Heat-bath dynamics of an Ising chain with a three-spin coupling

Each site of an infinite chain has a spin + or −. A configuration's weight has a factor 3 for each triple of consecutive spins whose product is +, 1/2 for each pair of equal neighbours and 2 for each + spin. At rate 1 each site is redrawn given all the others. Bound the generator's gap Δ in equilibrium.

All bounds are rounded outwards (lower ones down, upper ones up), and net rates are rounded down. The percentage width comes from the printed bounds, as does the percentage after “at least”, which is rounded down.

Minus the generator is H = Σhᵢ, with projectors hᵢ = 1 − (conditional average over site i). In each context, with a dot for that site, the odds of +:− are
27:2 in ++·++
3:2 in ++·+− −+·++
2:3 in ++·−+ +−·++ −+·−− −−·+−
6:1 in ++·−− −−·++
2:27 in +−·+− −+·−+
8:3 in +−·−+
24:1 in +−·−− −−·−+
1:6 in −+·+−
216:1 in −−·−−

Path coupling gives Δ ≥ κ if a one-site difference between two copies always heals faster, by κ, than it spreads. It spreads to a neighbour at the difference of that neighbour's two flip rates. The worst contexts, one for each net rate:
context | healing rate | spreading rates at offsets −2,−1,1,2 | net
+++−·+−++ | 1 | 16/35, 77/145, 646/725, 48/145 | −1.22
+++−·+−+− | 1 | 16/35, 77/145, 646/725, 16/35 | −1.34
−+−−·−−+− | 1 | 48/145, 646/725, 646/725, 48/145 | −1.45
++−−·−−+− | 1 | 16/35, 646/725, 646/725, 48/145 | −1.58
++−−·−−++ | 1 | 16/35, 646/725, 646/725, 16/35 | −1.70
So it fails.

H² is H plus anticommutators, and only nearby ones can be negative. They obey {hᵢ,hⱼ} ≥ −c(hᵢ + hⱼ), with c the largest canonical correlation below 1 between the two sites, given the rest. The leading cases at each distance, one for each nonzero value:
context | joint weights | c²
++··++ | [[27,2], [2,3]] | 77²/(29·5·29·5) = 5929/21025
++··−+ | [[12,18], [8,3]] | 108²/(30·11·20·21) = 162/1925
++··−− | [[36,6], [24,1]] | 108²/(42·25·60·7) = 162/6125
+−··−+ | [[16,216], [216,9]] | 46512²/(232·225·232·225) = 417316/525625
+−··−− | [[16,24], [216,1]] | 5168²/(40·217·232·25) = 417316/786625
−−··−− | [[144,216], [216,1]] | 46512²/(360·217·360·217) = 417316/1177225
++·+·++ | [[81,6], [6,4]] | 288²/(87·10·87·10) = 2304/21025
++·+·+− | [[27,18], [2,12]] | 288²/(45·14·29·30) = 768/5075
++·−·++ | [[4,6], [6,1]] | 32²/(10·7·10·7) = 256/1225
++·−·−+ | [[16,6], [24,1]] | 128²/(22·25·40·7) = 1024/9625
++·−·−− | [[144,6], [216,1]] | 1152²/(150·217·360·7) = 3072/189875
+−·−·+− | [[16,216], [6,9]] | 1152²/(232·15·22·225) = 3072/39875
+−·−·−+ | [[64,24], [24,1]] | 512²/(88·25·88·25) = 4096/75625
So c ≤ 646/725 and 16/35 at distances 1 and 2: H² ≥ (1 − 2Σc)H has coefficient −1.70 and fails.

The transfer matrix on ++, +−, −+, −− is [[6,2,0,0], [0,0,4,3], [2,6,0,0], [0,0,12,1]]/2. From 2x⁴ − 7x³ − 9x² − 16x + 128 = 0 its top eigenvalue is 4.154, with left vector (1, 1.074, 1.154, 0.4410) and right (1, 1.154, 1.074, 1.764). Unrounded, these give P(+++) = 0.170, P(++−) = 0.065, P(+−+) = 0.130, P(+−−) = 0.161, P(−++) = 0.065, P(−+−) = 0.226, P(−−+) = 0.161, P(−−−) = 0.022.

Upper bounds. A test function Σₓe^(ikx)uₓ gives Δ ≤ f/S, its Dirichlet form over its variance, per site. Below, [w] is 1 where the string w occurs and 0 elsewhere. For u = [+−−+] at k = 2π/3, f sums probability × rate × |change|² over one direction of each move that contributes: ++(−→+)−+ 0.0317 × 2/5 × 1; ++(−→+)−−+ 0.00381 × 6/7 × 1; −+(−→+)−+ 0.110 × 2/29 × 1; −+(−→+)−−+ 0.0132 × 2/5 × 1; +−(−→+)++ 0.0317 × 2/5 × 1; +−(−→+)+− 0.110 × 2/29 × 1; +−(−→+)−−+ 0.00205 × 24/25 × 1; +−−(−→+)++ 0.00381 × 6/7 × 1; +−−(−→+)+− 0.0132 × 2/5 × 1; +−−(−→+)−+ 0.00205 × 24/25 × 1; +−−(−→+)−−+ 0.000247 × 216/217 × 4; +−−(−→+)−−− 0.0000337 × 216/217 × 1; −−−(−→+)−−+ 0.0000337 × 216/217 × 1. S is the Fourier sum of the covariances at all distances, and both come from unrounded values. The best few distinct bounds from each length of string, with k the best multiple of π/2 or π/3 for each u:
u | mean | covariance at distance 0, 1, … | k | S | f | Δ ≤
spin | 0.0522 | 0.997, −0.168, 0.0934 | 2π/3 | 1.49 | 0.487 | 0.327
[++] | 0.235 | 0.180, 0.114, 0.0673 | 0 | 0.748 | 0.238 | 0.319
[−−] | 0.183 | 0.149, −0.0114, −0.0307 | 2π/3 | 0.294 | 0.0771 | 0.263
[+−−] | 0.161 | 0.135, −0.0258, −0.0258 | 2π/3 | 0.286 | 0.0890 | 0.312
[−+−] | 0.226 | 0.175, −0.0510, 0.0275 | 2π/3 | 0.2749 | 0.08275 | 0.302
[+−−+] | 0.141 | 0.121, −0.0200, −0.0200, 0.0333 | 2π/3 | 0.256 | 0.0626 | 0.245
Optimizing u on 3, 4, 5, 7, 9 sites (4, 8, 16, 64, 256 parameters, 0.4 s) gives Δ ≤ 0.173, 0.1669, 0.1658, 0.1651, 0.1650 at k = 17π/24.

Lower bounds. Let εₘ be the least nonzero level of m consecutive terms with the worst fixed boundary. Terms more than 2 apart commute, so their products are ≥ 0, and ‖h‖ ≤ 1. Squaring the block and adding its translates, as Knabe did, then gives Δ ≥ (mεₘ − 2²)/(m − 2), which no length below makes positive. A semidefinite program also finds a γ for which H² − γH splits into positive m-term pieces and positive distant products, so Δ ≥ γ.
m | largest matrix | εₘ ≥ | that boundary | unknowns in the program | γ | seconds
3 | 8 | 0.1442 | +−…+− | 96 | 0.0922 | 0.05
4 | 16 | 0.1502 | +−…−− | 448 | 0.139 | 0.1
5 | 32 | 0.1318 | +−…−+ | 1920 | 0.152 | 2
6 | 64 | 0.1477 | +−…−+ | 7936 | 0.1594 | 66
7 | 128 | 0.1518 | +−…−− | – | not run | 0.1
8 | 256 | 0.1431 | +−…−+ | – | not run | 0.6

So 0.1594 ≤ Δ ≤ 0.1650, a width of 3.4% of the upper bound. The level ε₈ ≤ 0.1432, with 11, 13, 11, 15, 15, 11, 13, 11% of its energy on successive terms, lies at least 10% below Δ: the ends put it inside the bulk gap.